Delsarte–Yudin and Cohn–Woo three-point bounds for 19 axes on ℝP³ with the frame potential (1 − r²)⁴

N = 19 undirected axes in ℝ⁴ act as classical particles. Two at an angle θ have the distance r = sin θ. (As unit quaternions they are orientations of a rigid body, and θ is half the rotation angle.) The energy E sums (1 − r²)⁴ over all 171 pairs, and E₀ is its minimum.

Bounds are rounded outwards (lower ones down, upper ones up). The percentages that pairs and triples leave or close come from the printed bounds, and shares of the slack are rounded so that they add up.

With t = cos²θ, a pair has f(t) = t⁴. The zonal polynomials of ℝP³ are P₁ = (4t − 1)/3, P₂ = (16t² − 12t + 1)/5, P₃ = (64t³ − 80t² + 24t − 1)/7, P₄ = (256t⁴ − 448t³ + 240t² − 40t + 1)/9, … By the addition theorem, each structure factor S_k = 1 + (2/19) Σ_pairs P_k(t) is a sum of squares. For h = Σ c_k P_k,
E = 180.5 c₀ − 9.5 h(1) + Σ_pairs (f − h) + 9.5 Σ_(k≥1) c_k S_k,
so E₀ ≥ 180.5 c₀ − 9.5 h(1) if h ≤ f and c₁, c₂, … ≥ 0.

Where should h touch f? The uniform moments are ⟨t^j⟩ = 1/4, 1/8, 5/64, … If S₁ to S_m vanished, a particle's 18 partners would have Σ t^j = 19⟨t^j⟩ − 1 = 15/4, 11/8, 31/64, … up to j = m. Rule m, the Gauss or Radau quadrature for these sums, puts w partners at each root t of a polynomial. As f's derivatives are nonnegative, its Hermite interpolant there is an h ≤ f. Each has c_k ≥ 0, and proves E₀ ≥ 9.5 Σ w f. The last column is the rule's own 1 + Σ w P_(m+1)(t), which no real configuration can make negative. All entries are calculated from the unrounded t and w.
m | polynomial | t (w) | f(t) | lower bound | S_(m+1)
1 | 24t − 5 | 5/24 (18) | 0.001884 | 0.32 | −1.9
2 | t(30t − 11) | 0 (7.77), 11/30 (10.23) | 0, 0.01808 | 1.756 | 0.18
At m = 3, 144t² − 48t − 1 has a root outside (0, 1). Rule 2 has S₄ = 3.2, S₅ = −0.46, S₆ = 1.0, S₇ = 1.3, S₈ = 1.5. Imposing S_k ≥ 0 up to k = 14 gives 1.829.

For an explicit h of degree 2, round the nodes to 0, 0.35, 0.35 (doubled where h is tangent). Calculated unrounded and shown to 5 decimals, f's divided differences are
order 0: 0, 0.01501, 0.01501
order 1: 0.04288, 0.1715
order 2: 0.3675
h = 0.04288t + 0.3675t(t − 0.35)
= −0.08575t + 0.3675t²
= 0.0245 + 0.14241 P₁ + 0.11484 P₂.
Here f − h = t(t − 0.35)² f⁽³⁾(ξ)/6 ≥ 0, h(1) = 0.28175 and E₀ ≥ 1.74.

Could real particles follow rule 2? Call its shells A, B. The polynomials ℓ_a = Σ ℓ_ak P_k that are 1 on shell a and 0 on the others are 0.3182 − 2.0455 P₁, 0.6818 + 2.0455 P₁. Sums of their products would be uniform averages, so a pair in shell c, at t, would carry 19 Σ ℓ_ak ℓ_bk P_k(t)/n_k − ℓ_a(1)δ_bc − ℓ_b(1)δ_ac triangles with the other sides a and b, where n_k = 1, 9 counts harmonics. The table uses the unrounded t and ℓ.
ab on c | Gram determinant (best signs) | count
AA on A | 1 | 2.434
AB on A | 0.633 | 4.339
BB on A | 0.267 | 5.888
AA on B | 0.633 | 3.298
AB on B | 0.267 | 4.475
BB on B | 0.344 | 4.752
The counts aren't all integers.

For three distinct particles x, y, z let u = x·y, v = x·z, p = y·z − uv and q = (1 − u²)(1 − v²). The zonal polynomials of the azimuths about x become Q₀ = 1, Q₁ = p, Q₂ = (3p² − q)/2, Q₃ = (5p³ − 3pq)/2, Q₄ = (35p⁴ − 30p²q + 3q²)/8, Q₅ = (63p⁵ − 70p³q + 15pq²)/8, … Averaged over triples, for i, j of the parity of k, M_k[i, j] = 17⟨u^i v^j Q_k⟩ + ⟨u^(i+j) (1 − u²)^k⟩ is positive semidefinite, by the same addition theorem, and the Gram determinant requires q ≥ p². A semidefinite program adds this up to total degree D, and interval arithmetic verifies its bound.
D | moments | nearest shells t (w) with w > 0.06, uncertified | lower bound | seconds
8 | 14 | 0.01 (8.2), 0.37 (9.8) | no gain | 0.2
12 | 33 | 0.002 (1.6), 0.01 (6.6), 0.37 (9.8) | 1.831 | 0.3
16 | 63 | 0.02 (8.5), 0.38 (9.5) | 1.881 | 0.6
20 | 107 | 0.003 (4.8), 0.04 (3.8), 0.38 (9.4) | 1.896 | 3.3
24 | 168 | 0.0005 (5), 0.05 (3.7), 0.38 (9.4) | 1.899 | 30

The best of 1000 numerical descents has, numerically, 13 kinds of site, with t from 1×10⁻⁵ to 0.470. Its verified energy gives 1.899 ≤ E₀ ≤ 2.055. Pairs alone leave 11% of the upper bound. Triples close 0% of that at D = 8, 0.9% at D = 12, 23.0% at D = 16, 29.6% at D = 20 and 31.0% at D = 24, leaving 7.6%.

At D = 16 the gain over pairs (uncertified) falls to 80% without q ≥ p², 33% without M₁, 67% without M₂, 41% without M₃, 38% without M₄ and 75% without M₅. It stays above 95% without M₀. These tests don't cover the other constraints. At D = 24, S₁ to S₆ are 0.00031, 0.0058, 0.34, 2.7, 0.24, 0.46 in the relaxed optimum and 0.0081, 0.018, 0.42, 2.5, 0.30, 0.73 in the trial. On the trial, the certificate's slack comes from M₄ (25%), penalized triangles (24%), M₅ (12%), M₃ (10%), M₆ (7%), M₂ (6%) and smaller terms (16%).